Building a superpotential for a Cornell potential with a softened coupling for bottomonium, one function at a time

In the continuum in three dimensions, H = −0.2∇² + V(r), in GeV and GeV⁻¹, for two quarks of mass 5, with V(r) = −0.6(1 − e^(−r))/r + 0.16r. Bound the lowest level E with ℓ = 0 and with ℓ = 1 by factorizing H. Errors are relative to the kinetic energy.

Bounds are rounded outwards (lower ones down, upper ones up). Errors come from the printed numbers, unless stated otherwise.

For ℓ = 0 and any φ(r), let A = d/dr − 1/r + φ. On reduced radial functions H = 0.2A†A + L, where L = V + 0.2(φ′ + 2φ/r − φ²), so E ≥ inf L (Barta), as A†A ≥ 0. If the solution of Au = 0 has a finite norm and energy, it gives the upper bound ⟨L⟩. Maximizing inf L is a convex problem. Of 32 candidate terms, each step adds the one that does best and can be rounded and proved in interval arithmetic, with near ties going to the shorter formula. A few of the others, picked by rank, are compared with it, using unrounded and uncertified optima. The tables give each step's bounds, L at a few radii, and the time to round and prove the lower bound. Errors are measured from the middle of the node count's interval.

1. Alone, √r leaves an error of 12%. Using r/√(1 + r²) instead would make it 1.8 times as large, and using r e^(−0.5r) instead would make it 1.9 times as large. With φ = 0.86√r, L = −0.6/r + 0.43/√r + 0.01208r + 0.6e^(−r)/r ≥ 0.057, tightest at r ≈ 1.3. Here u = r exp(−43r^(3/2)/75).
2. Adding r e^(−0.2r) removes 88% of the error. That gain would be 87% as large with r/√(4 + r²), under 1% with √(5 + r) and under 1% with 1/r. With φ = 0.3√r + 0.588r e^(−0.2r), L = −0.6/r + 0.15/√r + 0.142r + 0.3528e^(−0.2r) − 0.02352r e^(−0.2r) − 0.07056r^(3/2) e^(−0.2r) − 0.0691488r²e^(−0.4r) + 0.6e^(−r)/r ≥ 0.0775, tightest at r ≈ 0.80 and 2.0. Here u = r exp(−0.2r^(3/2) + 14.7e^(−0.2r) + 2.94r e^(−0.2r)).
3. Adding r e^(−r²) removes 60% of the error. That gain would be 40% as large with r/(1 + r²), under 1% with 1/(1 + r) and under 1% with 1/r. With φ = 0.14√r + 0.7523r e^(−0.2r) + 0.051r e^(−r²), φ′ = 0.07/√r + 0.15046(5 − r)e^(−0.2r) + 0.051(1 − 2r²)e^(−r²) and L ≥ 0.0792, tightest at r ≈ 0.47, 1.2 and 2.1.

A validated node count gives 0.0803318 < E < 0.0803319, with a kinetic energy near 0.192.
step | lower | error | upper | error | L(0.2) | L(0.75) | L(1.3) | L(2.1) | L(3) | time
1 | 0.057 | 12% | 0.0817 | 0.71% | 0.420 | 0.083 | 0.057 | 0.071 | 0.094 | 10 ms
2 | 0.0775 | 1.5% | 0.080385 | 0.028% | 0.1458 | 0.0778 | 0.0787 | 0.0776 | 0.0888 | 30 ms
3 | 0.0792 | 0.59% | 0.080385 | 0.028% | 0.0918 | 0.0797 | 0.0793 | 0.0793 | 0.0898 | 80 ms

Refitting without one term multiplies the final unrounded error by 11 (√r), 8.9 (r e^(−0.2r)) and 2.5 (r e^(−r²)). At step 3 the dual optimum (uncertified), the lowest-energy distribution that these terms can't rule out, puts probabilities 0.153, 0.486 and 0.361 at r ≈ 0.460, 1.18 and 2.10. Its ⟨r⟩ ≈ 1.40 and ⟨V⟩ ≈ −0.111 compare with the true 1.40 and −0.112.

For ℓ = 1, L = V + 0.2(φ′ + 4φ/r − φ²).

1. Alone, √r leaves an error of 6.1%. Using √(0.5 + r) instead would make it 1.8 times as large, and using r e^(−0.2r) instead would make it 2.6 times as large. With φ = 0.8√r, L = −0.6/r + 0.72/√r + 0.032r + 0.6e^(−r)/r ≥ 0.313, tightest at r ≈ 2.1. Here u = r² exp(−8r^(3/2)/15).
2. Adding r/(1 + r²) removes 87% of the error. That gain would be 95% as large with r/√(25 + r²). With φ = 0.858√r − 0.301r/(1 + r²), L = −0.6/r + 0.7722/√r + 0.0127672r − 0.301/(1 + r²) + 0.1033032r^(3/2)/(1 + r²) + 0.6e^(−r)/r + 0.1022798r²/(1 + r²)² ≥ 0.3264, tightest at r ≈ 1.6 and 4.4. Here u = r² (1 + r²)^(0.1505) exp(−0.572r^(3/2)).
3. Adding r/(0.25 + r²) removes 81% of the error. That gain would be 57% as large with r e^(−2r). With φ = 0.852√r − 0.15r/(1 + r²) − 0.1244r/(0.25 + r²), L = −0.6/r + 0.7668/√r + 0.0148192r − 0.1244/(0.25 + r²) + 0.04239552r^(3/2)/(0.25 + r²) − 0.15/(1 + r²) + 0.05112r^(3/2)/(1 + r²) + 0.6e^(−r)/r + 0.046664928r²/(0.25 + r²)² − 0.007464r²/((1 + r²)(0.25 + r²)) + 0.0555r²/(1 + r²)² ≥ 0.32804, tightest at r ≈ 1.0 and 2.4.

A validated node count gives 0.32842586 < E < 0.32842587, with a kinetic energy near 0.253.
step | lower | error | upper | error | L(0.6) | L(1.3) | L(2) | L(2.9) | L(4) | time
1 | 0.313 | 6.1% | 0.32936 | 0.37% | 0.498 | 0.337 | 0.314 | 0.320 | 0.341 | 10 ms
2 | 0.3264 | 0.80% | 0.328487 | 0.024% | 0.3873 | 0.3270 | 0.3268 | 0.3269 | 0.3265 | 50 ms
3 | 0.32804 | 0.15% | 0.3284286 | 0.0011% | 0.33589 | 0.32821 | 0.32812 | 0.32818 | 0.32934 | 80 ms

At step 3 the dual optimum (uncertified), the lowest-energy distribution that these terms can't rule out, puts probabilities 0.24 and 0.76 at r ≈ 1.03 and 2.44. Its ⟨r⟩ ≈ 2.10 and ⟨V⟩ ≈ 0.0758 compare with the true 2.11 and 0.0751.

These factorizations alone put the excitation energy between 0.2476 and 0.2493.